Ranking 4 shapes of H₆⁵⁺

Shape I: Sites 1–6 are fixed at (0,2,1), (1,1,0), (2,0,1), (2,2,1), (2,2,3) and (3,3,2), in units of 3.5/√3.
Shape II: Sites 1–6 are fixed at (0,0,3), (0,2,1), (1,1,0), (1,1,2), (2,0,1) and (2,2,3), in units of 3.5/√3.
Shape III: Sites 1–6 are fixed at (0,0,0), (0,2,0), (1,1,1), (2,2,0), (3,1,1) and (3,3,1), in units of 3.5/√3.
Shape IV: Sites 1–6 are fixed at (0,1,0), (1,0,1), (1,2,1), (2,1,0), (3,0,1) and (3,2,1), in units of 3.5/√3.
Each site holds a proton. An electron in ℝ³ has H = −½Δ − Σ Zᵢ/rᵢ in atomic units, Zᵢ being the 6 charges and rᵢ its distances to them. How do I, II, III and IV rank by the ground energy E, and by E + U with the nuclear repulsion U?

Bounds are rounded outwards (lower ones down, upper ones up). Differences and the percentage come from the printed bounds.

First, each one's point group, its repulsion, and the upper bound from an atomic orbital exp(−Zᵢrᵢ) on the best site:
I (Cs): U = 5/3.5 + 3/√(49/3) + 3/√(98/3) + 3/√(134.75/3) + 1/7 is in [3.286254, 3.286255]. Site 4 feels the potential 2/3.5 + 3/4.04 ≈ 1.31, and gives E ≤ −1.81.
II (C₂v): U = 6/3.5 + 1/√(49/3) + 6/√(98/3) + 2/√(134.75/3) is in [3.309921, 3.309922]. Site 4 feels the potential 4/3.5 + 1/4.04 ≈ 1.39, and gives E ≤ −1.88.
III (Ci): U = 5/3.5 + 4/√(49/3) + 2/√(98/3) + 3/√(134.75/3) + 1/√(232.75/3) is in [3.329401, 3.329402]. Site 3 feels the potential 3/3.5 + 1/4.04 + 1/5.72 ≈ 1.28, and gives E ≤ −1.77.
IV (Cs): U = 6/3.5 + 5/√(49/3) + 2/√(98/3) + 2/√(134.75/3) is in [3.599810, 3.599811]. Site 4 is as in II.

By Lieb's monotonicity theorem, E can't fall if none of the 15 distances shrinks.
E(IV) ≤ E(II): sending IV's sites 1–6 to II's 3, 2, 5, 4, 1, 6 stretches R₂₃ from 4.04 to 5.72, R₂₅ from 4.04 to 5.72, R₃₆ from 4.04 to 5.72 and R₅₆ from 4.04 to 5.72.

Write E = −k²/2. Relative to −½Δ + k²/2, each k/rᵢ has the eigenvalue 1/n on the nth shell of Sturmians (hydrogen orbitals with exponent k) about its site. Raising these to 1/(N+1) past shell N can only strengthen the attraction, and dropping them only weaken it, so finite matrices enclose E (Birman–Schwinger). The table has these enclosures, and how many of the 6 pairs they order.
N | I | II | III | IV | by E | by E+U | time
2 | [−3.56, −0.94] | [−3.56, −0.95] | [−3.56, −0.96] | [−3.57, −1.03] | 0 | 0 | 90 ms
4 | [−2.12, −1.48] | [−2.13, −1.53] | [−2.13, −1.51] | [−2.17, −1.67] | 0 | 0 | 0.1 s
6 | [−1.91, −1.79] | [−1.954, −1.859] | [−1.94, −1.79] | [−2.020, −1.940] | 1 | 3 | 0.2 s
8 | [−1.877, −1.834] | [−1.928, −1.891] | [−1.901, −1.857] | [−1.999, −1.968] | 4 | 4 | 0.8 s
10 | [−1.868, −1.846] | [−1.921, −1.901] | [−1.893, −1.871] | [−1.993, −1.977] | 6 | 5 | 3.1 s

N = 10 leaves open I/III in E + U. The ground state is invariant under its point group, and the same shells give a floor ρ under the second invariant level. So an invariant Gaussian trial function with variance σ² has Temple's E ≥ ⟨H⟩ − σ²/(ρ − ⟨H⟩).
I: 441 functions (24 s) give E ≤ ⟨H⟩ ≤ −1.859125 and σ² ≤ 3.06×10⁻⁵; with ρ = −1.7, E(I) ≥ −1.859125 − 3.06×10⁻⁵/0.159125 ≥ −1.85932.
III: 339 functions (20 s) give E ≤ ⟨H⟩ ≤ −1.8842430 and σ² ≤ 2.33×10⁻⁵; with ρ = −1.55, E(III) ≥ −1.8842430 − 2.33×10⁻⁵/0.334243 ≥ −1.884313.

With the best bounds above, the differences in E are II − IV in [0.056, 0.092], III − II in [0.016, 0.037] and I − III in [0.02492, 0.02519]. So IV < II < III < I. The widest enclosure is 17% of the least difference between IV and I, 0.11768. Despite a smaller U, II binds the electron better than III. The single orbitals wrongly put I below III. The differences in E + U are I − II in [0.018, 0.039], III − I in [0.01795, 0.01823] and IV − III in [0.161, 0.178]. So II < I < III < IV. II beats I although its nuclei repel more.